Cutting a dodecahedron into fragments: lower bounds in the attractive Hubbard model

The 20 sites have one orbital each, and the 30 bonds are 1–2–…–20, 1–11, 1–20, 2–9, 3–7, 4–20, 5–18, 6–16, 8–15, 10–14, 12–19 and 13–17. The Hamiltonian is H = −t Σ hᵢⱼ + U Σ nᵢ↑nᵢ↓, where hᵢⱼ = Σσ (c†ᵢσ cⱼσ + h.c.) hops along a bond. Here t = −1 and U = −6, so energies are in units of |t|.

We bound E₀, the lowest energy of this finite lattice model with 22 electrons, using interacting pieces of at most six sites.

Bounds are rounded outwards (lower ones down, upper ones up). Gaps and percentages come from the printed numbers.

From above, the best determinant found gives −73.553 and a matrix-product state of bond dimension 300 gives E₀ ≤ −76.489, with a hopping energy of −18.5. For a lower bound, put xᵢ = nᵢ − 1 and qᵢ = xᵢ²/2. Since Σxᵢ = 2, the on-site terms equal −6Σqᵢ − 6, and any multiple μ(Σxᵢ − 2) can be subtracted. If H is cut into pieces, E₀ is at least the sum of their lowest eigenvalues, each taken over all electron numbers N and spins S (Anderson's bound).

Start with the connected triples. Each term is shared equally among those of the 60 pieces that contain it. Here μ = 0, which leaves a constant of −6. Like pieces share a row.

piece | how many | N, S | energy ≥
(1/4)(h₁₂ + h₂₃) − (2/3)(q₁ + q₂ + q₃) | 60 | 2, 0 or 4, 0 | −1.3966

So E₀ ≥ −6 − 60×1.3966 = −89.7960. The pieces' ground states disagree: ⟨q₁⟩ is 0.357 in {1, 2, 11} but 0.413 in {1, 19, 20} (the symmetry-averaged trial state has 0.433). Moving a little of a term to the piece where it contributes the higher energy raises the sum.

The next table tunes the shares, then adds a free-electron piece that spans the whole graph (its minimum is −Σ|one-electron levels|), and then lets overlapping pieces trade terms Sᵢ·Sⱼ, xᵢxⱼ and longer hops that cancel in the sum. Each entry has its own tuned μ.

pieces | how many | sites in each | equal | tuned | free piece | trades | gap/hopping energy | seconds
bonds | 30 | 2 | −99.38 | −99.38 | −91.06 | −91.06 | 79% | 0.2
stars (a site and its neighbours) | 20 | 4 | −85.39 | −81.54 | −81.54 | −81.37 | 26% | 0.3
connected triples | 60 | 3 | −89.80 | −87.50 | −86.43 | −85.90 | 51% | 0.2
pentagons | 12 | 5 | −82.28 | −82.28 | −82.28 | −82.28 | 31% | 0.7
connected sets of four | 140 | 4 | −88.52 | −81.54 | −81.54 | −81.36 | 26% | 1.4
bonds with all their neighbours | 30 | 6 | −84.60 | −80.28 | −80.28 | −79.18 | 15% | 5.8

For the bonds with all their neighbours, the three steps remove 53%, 0% and 14% of the equal shares' gap. The stars end above the pentagons, although the latter have up to five sites.

Here is a whole certificate on the bonds with all their neighbours, with the shares from the column “tuned” rounded. Here μ = 0.15, which leaves a constant of −5.7. Copies are images under the symmetries of H. A piece's slack is its mean in the symmetry-averaged trial state less its bound.

piece | copies | N, S | energy ≥ | slack
0.15(h₁₂ + h₂₉ + h₃₄ + h₃₇) + 0.4h₂₃ − 0.1(q₁ + q₄ + q₇ + q₉) − 1.8(q₂ + q₃) − 0.05(x₂ + x₃) | 30 | 6, 0 | −2.495 | 0.135

So E₀ ≥ −5.7 − 30×2.495 = −80.550. The best entry in the table of all the cuts gives −79.18 ≤ E₀ ≤ −76.489.